What an optimal T2′ certificate looks like

Example 1: the molecule H₄N₂Si (SMILES NN=[SiH2]), in 6-31G

The molecule H₄N₂Si (SMILES NN=[SiH2], with its heavy atoms numbered from the left). Its nuclei are fixed at these points, in Å:
N1 0.116 −0.178 −1.692
N2 −0.035 0.431 −0.437
Si 0.009 −0.07 1.093
H4 −0.172 0.512 −2.383
H5 −0.465 −1.007 −1.797
H6 0.024 −1.363 1.779
H7 −0.085 1.06 1.996
We keep 18 electrons in 32 localized RHF/6-31G orbitals, and freeze 14 core electrons. Filled in Hartree–Fock: 1 = sp(N1), 2 = σ(N1–N2), 3 = σ(N1–H4), 4 = σ(N1–H5), 5 = sp(N2), 6 = σ(N2–Si), 7 = π(N2–Si), 8 = σ(Si–H6), 9 = σ(Si–H7). Empty: 10 = σ*(N1–N2), 11 = σ*(N1–H4), 12 = σ*(N1–H5), 13 = σ*(N2–Si), 14 = π*(N2–Si), 15 = σ*(Si–H6), 16 = σ*(Si–H7). Outer (empty, and beyond the valence shells): 17–20 = s, px, py, pz on N1; 21–24 = s, px, py, pz on N2; 25–28 = s, px, py, pz on Si; 29 = s on H4; 30 = s on H5; 31 = s on H6; 32 = s on H7.

H is the Hamiltonian in these orbitals, defined by its integrals rounded to doubles, and E₀ is its lowest singlet energy, in this finite basis and not the continuum. Energies are in millihartree, measured from the Hartree–Fock energy, rounded to −399.92483 hartree. Hartree–Fock means the solution that our iterations reach, which need not be the lowest. Bounds are proved, rounding errors included, and other numbers are only computed. The bounds are rounded outwards, and the windows between them come from the printed numbers. A solve can stop short of its optimum, usually by under 0.1 millihartree, so two solves of the same program can differ slightly.

A lower bound L comes from a semidefinite program that writes H − L as a sum of squares, plus terms that vanish at this electron number and spin. The P, Q and G conditions supply the squares O†O in which O is a sum of terms a_p a_q (P), of terms a†_p a†_q (Q), or of terms a†_p a_q and a constant (G). The T2′ condition supplies (C + u)†(C + u) + (C + v)(C + v)†, whose three-body parts cancel. Here C is a sum of cubic terms a†_p a_q a_r, and u and v are sums of single annihilators. We use the doublet part of T2′, in which C has spin ½ and is a sum of terms E_pq a_r, where E_pq = a†_p↑ a_q↑ + a†_p↓ a_q↓. The dual program minimizes the energy over one- and two-electron density matrices that give the vanishing terms a zero mean and no allowed square a negative one. No real state need have these relaxed density matrices. A square's mean is a quadratic form in its coefficients, so each condition says that this form's matrix has no negative eigenvalue. To write it, we normal-order the terms with respect to Hartree–Fock, and count distinct products of spin-orbital operators as orthonormal.

An upper bound comes from a trial state, for which we try two or more choices of orbitals and starting point, suggested by a rough solve with T2′, and keep the most promising. Apart from the bound, we compute the state's second-order perturbation correction, from a random sample of its terms if there are too many to sum. After the rough solve, each solve starts near the trial state's density matrices or from an earlier solution, so a relaxed value that hardly affects the lower bound can stay too close to the trial state's.

A selected-CI trial state of about 1 million determinants in localized orbitals gives E₀ ≤ −323.4, and second-order perturbation theory would lower its energy by 6.1. P, Q and G give E₀ ≥ −433.2, so the window between the bounds is 109.8 wide. Adding T2′ gives E₀ ≥ −333.9, a window of 10.5.

Where the energy is. The pair energy of two occupied orbitals is the mean of the terms of H that move an electron from each into the empty orbitals.
pair (a selection) | in the trial state | relaxed, with P, Q and G | relaxed, with T2′ too
1,2: sp(N1), σ(N1–N2) | −12.4 | −17.0 | −13.1
2,2: σ(N1–N2), σ(N1–N2) | −18.6 | −24.2 | −18.9
4,4: σ(N1–H5), σ(N1–H5) | −18.9 | −25.2 | −19.4
5,5: sp(N2), sp(N2) | −12.1 | −18.0 | −12.8
5,7: sp(N2), π(N2–Si) | −17.3 | −21.9 | −18.1
6,6: σ(N2–Si), σ(N2–Si) | −11.2 | −17.2 | −11.6
6,7: σ(N2–Si), π(N2–Si) | −20.2 | −25.3 | −20.8
7,7: π(N2–Si), π(N2–Si) | −27.2 | −30.5 | −27.5
8,8: σ(Si–H6), σ(Si–H6) | −16.5 | −22.0 | −17.0
9,9: σ(Si–H7), σ(Si–H7) | −16.5 | −21.6 | −17.0

Where the slack is. The certificate isn't unique, since a conserved quantity such as N̂ times an annihilator can be moved between C and u and v. We move all of those out of C, which makes its coefficients traceless. A block's weight is the sum of its squared coefficients, its rank counts its orthogonal squares that weigh over 1 millihartree, and its slack is the mean of its squares in the trial state. The slacks add up to the window, apart from rounding. A spin multiplet of squares counts once in the rank, and in full in the weight. With T2′, the ranks can depend on how many squares our solver starts with, and need not be what the optimum requires. With P, Q and G alone:
block | rank | weight | slack
singlet P | 262 | 15000 | 9.96
triplet P | 194 | 28000 | 8.70
singlet Q | 29 | 2300 | 8.53
triplet Q | 5 | 650 | 2.17
singlet G | 213 | 33000 | 61.06
triplet G | 125 | 16000 | 19.31
With T2′:
block | rank | weight | slack
singlet P | 105 | 7000 | 0.17
triplet P | 72 | 4400 | 0.01
singlet Q | 5 | 450 | 0.14
triplet Q | 0 | under 1 | 0.00
singlet G | 19 | 2600 | 1.33
triplet G | 11 | 320 | 0.01
T2′ | 34 | 42000 | 8.75

Dressed annihilators. The Hartree–Fock state is annihilated by a_s if s is empty and by a†_s if s is filled. So call a_s the leading term of s, in u if s is empty and in v if it is filled. Let Z be the Gram matrix of the T2′ squares' coefficients, shared equally between the two spins, and let W be its block on the leading terms. Column s of Z W⁻¹ defines a square τ_s with the coefficient 1 on the leading term of s and 0 on the other leading terms. With no repulsion, W could be f − μ on the empty orbitals and μ − f on the filled ones, for the Fock matrix f and a Fermi level μ. The table compares them, for the valence orbitals and one outer orbital of each type. It then gives, in thousandths, the trial state's mean of the leading term's square alone (n_s or 1 − n_s, for one spin), its mean of τ_s, and the mean of τ_s at the relaxed density matrices of P, Q and G, where a negative value is a violation. We start the solver with each W_ss near |f_ss − μ|. We stop it once the bound has settled, so a W_ss that hardly affects the bound can still be well off its optimal value.
orbital (a selection) | f_ss | W_ss | leading term alone | τ_s | τ_s, relaxed
1 sp(N1) | −483 | 191 | 17.6 | 1.57 | −6.8
2 σ(N1–N2) | −869 | 556 | 19.5 | 0.71 | −12.2
3 σ(N1–H4) | −820 | 532 | 13.7 | 0.50 | −7.1
4 σ(N1–H5) | −830 | 540 | 13.9 | 0.50 | −7.5
5 sp(N2) | −501 | 192 | 17.3 | 1.44 | −5.6
6 σ(N2–Si) | −892 | 569 | 14.9 | 0.64 | −10.4
7 π(N2–Si) | −379 | 156 | 58.8 | 1.53 | −11.9
8 σ(Si–H6) | −599 | 348 | 14.8 | 0.57 | −9.5
9 σ(Si–H7) | −578 | 335 | 14.6 | 0.55 | −9.3
10 σ*(N1–N2) | 578 | 365 | 19.2 | 0.68 | −11.5
11 σ*(N1–H4) | 587 | 418 | 11.7 | 0.32 | −3.3
12 σ*(N1–H5) | 584 | 416 | 12.0 | 0.39 | −3.4
13 σ*(N2–Si) | 436 | 311 | 14.0 | 0.73 | −6.5
14 π*(N2–Si) | 133 | 57 | 61.8 | 2.25 | −21.0
15 σ*(Si–H6) | 419 | 326 | 17.7 | 0.66 | −10.6
16 σ*(Si–H7) | 451 | 346 | 12.8 | 0.45 | −7.3
17 outer s(N1) | 1535 | 1336 | 1.8 | 0.10 | −0.4
18 outer px(N1) | 1019 | 843 | 6.4 | 0.20 | −1.2
25 outer s(Si) | 317 | 261 | 1.7 | 0.22 | −0.5
26 outer px(Si) | 374 | 320 | 1.5 | 0.16 | −0.5
29 outer s(H4) | 912 | 757 | 0.9 | 0.09 | 0.0

Off the diagonal:
orbitals (a selection) | f_st | W_st
2,6 (occupied) | −174 | 148
3,4 (occupied) | −173 | 155
5,6 (occupied) | −170 | 146
2,3 (occupied) | −151 | 128
11,29 (empty) | 396 | 331
12,30 (empty) | 395 | 331
16,32 (empty) | 337 | 277
15,31 (empty) | 319 | 261

Double excitations. If the state has the amplitude t on the excitation i↑ j↓ → a↑ b↓, then to first order τ_a needs the term −t E_bj a_i and τ_i the term t E_jb a_a, in order to vanish on it. First-order perturbation theory with the diagonal of f gives t = −(ai|bj)/Δ, where Δ = f_aa + f_bb − f_ii − f_jj. The trial state's counterpart is ⟨a†_a↑ a†_b↓ a_j↓ a_i↑⟩.
i,j → a,b (a selection) | (ai|bj) | Δ | first-order t | trial state | coefficient in τ_a | in τ_i
1,1 → 14,14: sp(N1), sp(N1) → π*(N2–Si), π*(N2–Si) | 26 | 1232 | −0.021 | −0.029 | 0.034 | −0.039
1,1 → 18,18: sp(N1), sp(N1) → outer px(N1), outer px(N1) | 102 | 3004 | −0.034 | −0.040 | 0.041 | −0.016
1,7 → 14,14: sp(N1), π(N2–Si) → π*(N2–Si), π*(N2–Si) | −5 | 1128 | 0.004 | 0.042 | −0.049 | 0.044
2,1 → 10,14: σ(N1–N2), sp(N1) → σ*(N1–N2), π*(N2–Si) | −42 | 2063 | 0.020 | 0.025 | −0.022 | 0.027
2,2 → 10,10: σ(N1–N2), σ(N1–N2) → σ*(N1–N2), σ*(N1–N2) | 193 | 2894 | −0.067 | −0.083 | 0.078 | −0.083
2,7 → 10,14: σ(N1–N2), π(N2–Si) → σ*(N1–N2), π*(N2–Si) | −61 | 1959 | 0.031 | 0.026 | −0.024 | 0.027
3,1 → 11,18: σ(N1–H4), sp(N1) → σ*(N1–H4), outer px(N1) | −67 | 2909 | 0.023 | 0.023 | −0.024 | 0.020
3,3 → 11,11: σ(N1–H4), σ(N1–H4) → σ*(N1–H4), σ*(N1–H4) | 172 | 2814 | −0.061 | −0.080 | 0.072 | −0.069
4,4 → 12,12: σ(N1–H5), σ(N1–H5) → σ*(N1–H5), σ*(N1–H5) | 172 | 2828 | −0.061 | −0.080 | 0.072 | −0.069
5,5 → 23,23: sp(N2), sp(N2) → outer py(N2), outer py(N2) | 90 | 3250 | −0.028 | −0.032 | 0.035 | −0.018
6,6 → 13,13: σ(N2–Si), σ(N2–Si) → σ*(N2–Si), σ*(N2–Si) | 114 | 2656 | −0.043 | −0.050 | 0.048 | −0.051
6,7 → 13,14: σ(N2–Si), π(N2–Si) → σ*(N2–Si), π*(N2–Si) | 91 | 1840 | −0.049 | −0.049 | 0.053 | −0.058
7,5 → 14,15: π(N2–Si), sp(N2) → π*(N2–Si), σ*(Si–H6) | 43 | 1432 | −0.030 | −0.033 | 0.037 | −0.036
7,7 → 14,14: π(N2–Si), π(N2–Si) → π*(N2–Si), π*(N2–Si) | 130 | 1024 | −0.127 | −0.182 | 0.186 | −0.191
9,9 → 16,16: σ(Si–H7), σ(Si–H7) → σ*(Si–H7), σ*(Si–H7) | 124 | 2058 | −0.060 | −0.088 | 0.075 | −0.072
9,9 → 32,32: σ(Si–H7), σ(Si–H7) → outer s(H7), outer s(H7) | 72 | 3226 | −0.022 | −0.024 | 0.021 | −0.013

Other terms. These are the largest coefficients of E_pq a_r in some of the τ_s. Before each we give the integral (sr|pq), to which its product with a†_s contributes.

τ_1, led by sp(N1):
p,q,r | (sr|pq) | coefficient
18,18,1: outer px(N1), outer px(N1), sp(N1) | 537 | −0.26
19,19,1: outer py(N1), outer py(N1), sp(N1) | 469 | −0.22
20,20,1: outer pz(N1), outer pz(N1), sp(N1) | 464 | −0.21
17,17,1: outer s(N1), outer s(N1), sp(N1) | 478 | −0.21
1,1,1: sp(N1), sp(N1), sp(N1) | 709 | −0.18
11,11,1: σ*(N1–H4), σ*(N1–H4), sp(N1) | 489 | −0.18
3,3,1: σ(N1–H4), σ(N1–H4), sp(N1) | 524 | −0.18
12,12,1: σ*(N1–H5), σ*(N1–H5), sp(N1) | 493 | −0.18

τ_2, led by σ(N1–N2):
p,q,r | (sr|pq) | coefficient
1,1,10: sp(N1), sp(N1), σ*(N1–N2) | 134 | −0.10
12,12,10: σ*(N1–H5), σ*(N1–H5), σ*(N1–N2) | 115 | −0.10
11,11,10: σ*(N1–H4), σ*(N1–H4), σ*(N1–N2) | 112 | −0.10
18,18,10: outer px(N1), outer px(N1), σ*(N1–N2) | 104 | −0.09
20,20,10: outer pz(N1), outer pz(N1), σ*(N1–N2) | 94 | −0.09
3,3,10: σ(N1–H4), σ(N1–H4), σ*(N1–N2) | 121 | −0.09
4,4,10: σ(N1–H5), σ(N1–H5), σ*(N1–N2) | 123 | −0.09
5,5,10: sp(N2), sp(N2), σ*(N1–N2) | −139 | 0.09

τ_10, led by σ*(N1–N2):
p,q,r | (sr|pq) | coefficient
1,1,2: sp(N1), sp(N1), σ(N1–N2) | 134 | 0.10
2,2,10: σ(N1–N2), σ(N1–N2), σ*(N1–N2) | 703 | 0.09
4,4,2: σ(N1–H5), σ(N1–H5), σ(N1–N2) | 123 | 0.08
3,3,2: σ(N1–H4), σ(N1–H4), σ(N1–N2) | 121 | 0.08
5,5,2: sp(N2), sp(N2), σ(N1–N2) | −139 | −0.08
10,2,2: σ*(N1–N2), σ(N1–N2), σ(N1–N2) | 193 | 0.08
12,12,2: σ*(N1–H5), σ*(N1–H5), σ(N1–N2) | 115 | 0.08
11,11,2: σ*(N1–H4), σ*(N1–H4), σ(N1–N2) | 112 | 0.08

How the squares rebuild H. The term a†_s↑ a†_p↓ a_q↓ a_r↑ has the coefficient (sr|pq) in H. The T2′ squares supply it through products of a cubic term with a single operator from u or v, which can carry any of the four indices, and through products of two cubic terms. Up to rounding, the parts in each row add up to the integral.
integral (a selection) | value | single s | single r | single p | single q | two cubic terms | P | Q and G
(2,10|2,10) | 193 | 43 | 30 | 43 | 30 | 8 | 1 | 35
(4,12|4,12) | 172 | 35 | 35 | 35 | 35 | −4 | 13 | 23
(5,6|5,6) | 39 | 0 | 6 | 0 | 6 | −4 | 0 | 31
(6,7|6,7) | 65 | 21 | 4 | 21 | 4 | 6 | 0 | 8
(6,7|13,14) | 35 | 12 | 6 | 6 | 5 | 6 | 0 | 0
(6,7|21,22) | 50 | 24 | 7 | 3 | 6 | 10 | 0 | 0
(7,14|22,14) | −87 | −15 | −2 | −27 | 2 | −22 | 0 | −22
(8,31|15,31) | −74 | −12 | −24 | −1 | −19 | 3 | −20 | 0
(11,29|11,29) | 92 | −4 | −10 | −4 | −10 | −7 | 125 | 1
(16,32|16,32) | 90 | −1 | −7 | −1 | −7 | 0 | 106 | 0

Example 2: the molecule CH₄N₂Si (SMILES N[Si]1=CN1), in 6-31G

The definitions and methods carry over from above, with every symbol now referring to this example.

The molecule CH₄N₂Si (SMILES N[Si]1=CN1, with its heavy atoms numbered from the left). Its nuclei are fixed at these points, in Å:
N1 0.022 0.073 −1.844
Si −0.022 −0.277 −0.187
C −0.175 −0.615 1.573
N4 0.149 0.879 1.069
H5 0.009 −0.633 −2.561
H6 −0.021 1.013 −2.209
H7 0.758 −0.988 2.022
H8 −0.583 1.52 1.349
We keep 22 electrons in 40 localized RHF/6-31G orbitals, and freeze 16 core electrons. Filled in Hartree–Fock: 1 = p(N1), 2 = σ(N1–Si), 3 = σ(N1–H5), 4 = σ(N1–H6), 5 = σ(Si–C), 6 = σ(Si–N4), 7 = sp(C), 8 = σ(C–N4), 9 = σ(C–H7), 10 = sp(N4), 11 = σ(N4–H8). Empty: 12 = σ*(N1–Si), 13 = σ*(N1–H5), 14 = σ*(N1–H6), 15 = p(Si), 16 = σ*(Si–C), 17 = σ*(Si–N4), 18 = σ*(C–N4), 19 = σ*(C–H7), 20 = σ*(N4–H8). Outer (empty, and beyond the valence shells): 21–24 = s, px, py, pz on N1; 25–28 = s, px, py, pz on Si; 29–32 = s, px, py, pz on C; 33–36 = s, px, py, pz on N4; 37 = s on H5; 38 = s on H6; 39 = s on H7; 40 = s on H8.

Energies are in millihartree, measured from the Hartree–Fock energy, rounded to −437.72036 hartree.

A selected-CI trial state of about 1.9 million determinants in localized orbitals gives E₀ ≤ −396.0, and second-order perturbation theory would lower its energy by 17.9. P, Q and G give E₀ ≥ −563.8, so the window between the bounds is 167.8 wide. Adding T2′ gives E₀ ≥ −420.0, a window of 24.0.

Where the energy is.
pair (a selection) | in the trial state | relaxed, with P, Q and G | relaxed, with T2′ too
1,2: p(N1), σ(N1–Si) | −15.8 | −21.0 | −17.1
2,2: σ(N1–Si), σ(N1–Si) | −11.7 | −18.3 | −12.5
3,3: σ(N1–H5), σ(N1–H5) | −17.7 | −24.0 | −18.4
4,4: σ(N1–H6), σ(N1–H6) | −17.8 | −24.1 | −18.5
5,5: σ(Si–C), σ(Si–C) | −16.6 | −24.5 | −17.8
6,6: σ(Si–N4), σ(Si–N4) | −13.7 | −20.3 | −14.5
7,7: sp(C), sp(C) | −15.7 | −22.4 | −17.0
8,8: σ(C–N4), σ(C–N4) | −17.7 | −24.2 | −18.4
9,9: σ(C–H7), σ(C–H7) | −17.7 | −25.1 | −18.4
11,11: σ(N4–H8), σ(N4–H8) | −17.8 | −24.9 | −18.5

Where the slack is. With P, Q and G alone:
block | rank | weight | slack
singlet P | 413 | 20000 | 16.17
triplet P | 308 | 36000 | 12.01
singlet Q | 37 | 2600 | 11.88
triplet Q | 10 | 930 | 3.71
singlet G | 323 | 44000 | 96.21
triplet G | 189 | 19000 | 27.69
With T2′:
block | rank | weight | slack
singlet P | 146 | 8900 | 0.41
triplet P | 104 | 6300 | 0.02
singlet Q | 7 | 510 | 0.28
triplet Q | 0 | under 1 | 0.00
singlet G | 27 | 3700 | 3.15
triplet G | 15 | 280 | 0.01
T2′ | 44 | 53000 | 20.03

Dressed annihilators. Here W is nearly singular, so in forming the τ_s we don't count the leading term of 16.
orbital (a selection) | f_ss | W_ss | leading term alone | τ_s | τ_s, relaxed
1 p(N1) | −481 | 202 | 16.3 | 1.73 | −11.4
2 σ(N1–Si) | −860 | 551 | 13.7 | 1.21 | −12.6
3 σ(N1–H5) | −863 | 572 | 12.5 | 0.68 | −8.2
4 σ(N1–H6) | −853 | 564 | 12.8 | 0.75 | −8.5
5 σ(Si–C) | −540 | 294 | 34.6 | 2.77 | −25.3
6 σ(Si–N4) | −672 | 382 | 18.1 | 1.75 | −12.9
7 sp(C) | −404 | 132 | 39.0 | 7.57 | 18.4
8 σ(C–N4) | −706 | 414 | 24.1 | 1.98 | −14.4
9 σ(C–H7) | −666 | 389 | 14.9 | 1.34 | −9.9
10 sp(N4) | −483 | 180 | 14.3 | 3.18 | 9.0
11 σ(N4–H8) | −790 | 498 | 13.5 | 1.02 | −8.3
12 σ*(N1–Si) | 512 | 376 | 14.3 | 1.15 | −11.5
13 σ*(N1–H5) | 567 | 413 | 10.3 | 0.67 | −3.1
14 σ*(N1–H6) | 569 | 413 | 10.4 | 0.63 | −3.3
15 p(Si) | 146 | 68 | 34.0 | 7.71 | −33.9
16 σ*(Si–C) | 307 | 177 | 35.3 | – | –
17 σ*(Si–N4) | 388 | 265 | 19.3 | 2.25 | −14.1
18 σ*(C–N4) | 445 | 275 | 24.5 | 1.53 | −16.1
19 σ*(C–H7) | 641 | 480 | 11.5 | 0.79 | −7.3
20 σ*(N4–H8) | 633 | 465 | 11.4 | 0.64 | −4.2
21 outer s(N1) | 1430 | 1252 | 1.2 | 0.17 | −0.5
22 outer px(N1) | 959 | 791 | 7.0 | 0.42 | −1.4
25 outer s(Si) | 339 | 268 | 2.0 | 0.76 | −2.7
26 outer px(Si) | 368 | 303 | 0.9 | 0.36 | −0.6
29 outer s(C) | 1363 | 1164 | 1.9 | 0.19 | −0.5
30 outer px(C) | 914 | 741 | 3.6 | 0.34 | −1.5
37 outer s(H5) | 891 | 739 | 0.8 | 0.15 | −0.1

Off the diagonal:
orbitals (a selection) | f_st | W_st
6,8 (occupied) | −203 | 172
2,4 (occupied) | −174 | 148
2,3 (occupied) | −171 | 147
3,4 (occupied) | −146 | 131
20,40 (empty) | 400 | 335
13,37 (empty) | 396 | 332
19,39 (empty) | 394 | 328
14,38 (empty) | 393 | 331

Double excitations.
i,j → a,b (a selection) | (ai|bj) | Δ | first-order t | trial state | coefficient in τ_a | in τ_i
1,1 → 15,15: p(N1), p(N1) → p(Si), p(Si) | 50 | 1254 | −0.040 | −0.043 | 0.017 | −0.055
1,1 → 15,22: p(N1), p(N1) → p(Si), outer px(N1) | 50 | 2067 | −0.024 | −0.025 | 0.030 | −0.022
1,1 → 22,22: p(N1), p(N1) → outer px(N1), outer px(N1) | 110 | 2880 | −0.038 | −0.040 | 0.042 | −0.021
2,1 → 12,15: σ(N1–Si), p(N1) → σ*(N1–Si), p(Si) | −57 | 1999 | 0.029 | 0.032 | −0.022 | 0.034
2,2 → 12,12: σ(N1–Si), σ(N1–Si) → σ*(N1–Si), σ*(N1–Si) | 117 | 2744 | −0.043 | −0.052 | 0.039 | −0.052
3,3 → 13,13: σ(N1–H5), σ(N1–H5) → σ*(N1–H5), σ*(N1–H5) | 168 | 2860 | −0.059 | −0.075 | 0.068 | −0.065
4,4 → 14,14: σ(N1–H6), σ(N1–H6) → σ*(N1–H6), σ*(N1–H6) | 169 | 2844 | −0.059 | −0.076 | 0.068 | −0.065
5,5 → 15,15: σ(Si–C), σ(Si–C) → p(Si), p(Si) | 35 | 1372 | −0.026 | −0.031 | 0.053 | −0.040
5,5 → 16,16: σ(Si–C), σ(Si–C) → σ*(Si–C), σ*(Si–C) | 109 | 1694 | −0.064 | −0.099 | – | −0.105
5,7 → 15,16: σ(Si–C), sp(C) → p(Si), σ*(Si–C) | −10 | 1397 | 0.007 | 0.028 | −0.029 | 0.019
6,6 → 17,17: σ(Si–N4), σ(Si–N4) → σ*(Si–N4), σ*(Si–N4) | 116 | 2120 | −0.055 | −0.068 | 0.068 | −0.069
6,8 → 17,18: σ(Si–N4), σ(C–N4) → σ*(Si–N4), σ*(C–N4) | 65 | 2211 | −0.029 | −0.030 | 0.031 | −0.030
7,5 → 15,16: sp(C), σ(Si–C) → p(Si), σ*(Si–C) | −41 | 1397 | 0.029 | 0.056 | −0.071 | 0.063
7,7 → 15,15: sp(C), sp(C) → p(Si), p(Si) | 33 | 1100 | −0.030 | −0.047 | 0.047 | −0.040
7,7 → 16,16: sp(C), sp(C) → σ*(Si–C), σ*(Si–C) | 48 | 1422 | −0.034 | −0.054 | – | −0.079
7,7 → 18,18: sp(C), sp(C) → σ*(C–N4), σ*(C–N4) | 41 | 1698 | −0.024 | −0.032 | 0.041 | −0.042
7,8 → 15,18: sp(C), σ(C–N4) → p(Si), σ*(C–N4) | 28 | 1701 | −0.016 | −0.027 | 0.037 | −0.027
8,8 → 18,18: σ(C–N4), σ(C–N4) → σ*(C–N4), σ*(C–N4) | 160 | 2302 | −0.070 | −0.090 | 0.089 | −0.090
9,9 → 19,19: σ(C–H7), σ(C–H7) → σ*(C–H7), σ*(C–H7) | 157 | 2614 | −0.060 | −0.080 | 0.073 | −0.064
10,10 → 34,34: sp(N4), sp(N4) → outer px(N4), outer px(N4) | 87 | 3128 | −0.028 | −0.033 | 0.033 | −0.011
11,11 → 20,20: σ(N4–H8), σ(N4–H8) → σ*(N4–H8), σ*(N4–H8) | 170 | 2846 | −0.060 | −0.077 | 0.068 | −0.066

Other terms.

τ_1, led by p(N1):
p,q,r | (sr|pq) | coefficient
22,22,1: outer px(N1), outer px(N1), p(N1) | 528 | −0.20
3,3,1: σ(N1–H5), σ(N1–H5), p(N1) | 526 | −0.19
4,4,1: σ(N1–H6), σ(N1–H6), p(N1) | 524 | −0.19
13,13,1: σ*(N1–H5), σ*(N1–H5), p(N1) | 480 | −0.18
14,14,1: σ*(N1–H6), σ*(N1–H6), p(N1) | 480 | −0.18
21,21,1: outer s(N1), outer s(N1), p(N1) | 448 | −0.18
24,24,1: outer pz(N1), outer pz(N1), p(N1) | 422 | −0.16
3,3,15: σ(N1–H5), σ(N1–H5), p(Si) | −104 | 0.15

τ_6, led by σ(Si–N4):
p,q,r | (sr|pq) | coefficient
6,6,6: σ(Si–N4), σ(Si–N4), σ(Si–N4) | 649 | −0.12
10,10,17: sp(N4), sp(N4), σ*(Si–N4) | −137 | 0.10
36,36,6: outer pz(N4), outer pz(N4), σ(Si–N4) | 446 | −0.10
20,20,17: σ*(N4–H8), σ*(N4–H8), σ*(Si–N4) | −120 | 0.09
11,11,17: σ(N4–H8), σ(N4–H8), σ*(Si–N4) | −126 | 0.09
36,36,17: outer pz(N4), outer pz(N4), σ*(Si–N4) | −107 | 0.09
10,10,6: sp(N4), sp(N4), σ(Si–N4) | 510 | −0.08
34,34,17: outer px(N4), outer px(N4), σ*(Si–N4) | −101 | 0.08

τ_7, led by sp(C):
p,q,r | (sr|pq) | coefficient
7,7,7: sp(C), sp(C), sp(C) | 596 | −0.31
31,31,7: outer py(C), outer py(C), sp(C) | 416 | −0.31
32,32,7: outer pz(C), outer pz(C), sp(C) | 415 | −0.31
7,7,15: sp(C), sp(C), p(Si) | 92 | −0.29
30,30,7: outer px(C), outer px(C), sp(C) | 447 | −0.28
29,29,7: outer s(C), outer s(C), sp(C) | 414 | −0.25
7,15,7: sp(C), p(Si), sp(C) | 92 | −0.22
29,30,7: outer s(C), outer px(C), sp(C) | −88 | 0.22

How the squares rebuild H.
integral (a selection) | value | single s | single r | single p | single q | two cubic terms | P | Q and G
(1,2|1,2) | 66 | 6 | 10 | 6 | 10 | 5 | 0 | 27
(1,2|21,22) | 46 | 5 | 19 | 13 | 1 | 7 | 0 | 0
(1,3|1,3) | 44 | 4 | 3 | 4 | 3 | −2 | 1 | 30
(1,3|21,22) | 36 | 4 | 18 | 12 | 1 | 2 | 0 | 0
(4,14|4,14) | 169 | 36 | 33 | 36 | 33 | −6 | 13 | 23
(5,7|16,7) | −24 | 0 | −6 | −4 | −6 | −3 | 0 | −4
(9,39|19,39) | −72 | −12 | −20 | 0 | −23 | 2 | −19 | −1
(10,11|10,20) | 24 | 5 | 0 | 4 | 11 | 1 | 0 | 3
(11,20|11,20) | 170 | 31 | 37 | 31 | 37 | −5 | 14 | 25
(11,40|20,40) | −70 | −14 | −20 | 1 | −24 | 2 | −16 | 0
(13,37|13,37) | 93 | −3 | −7 | −3 | −7 | −8 | 120 | 1
(14,38|14,38) | 92 | −3 | −8 | −3 | −8 | −8 | 121 | 1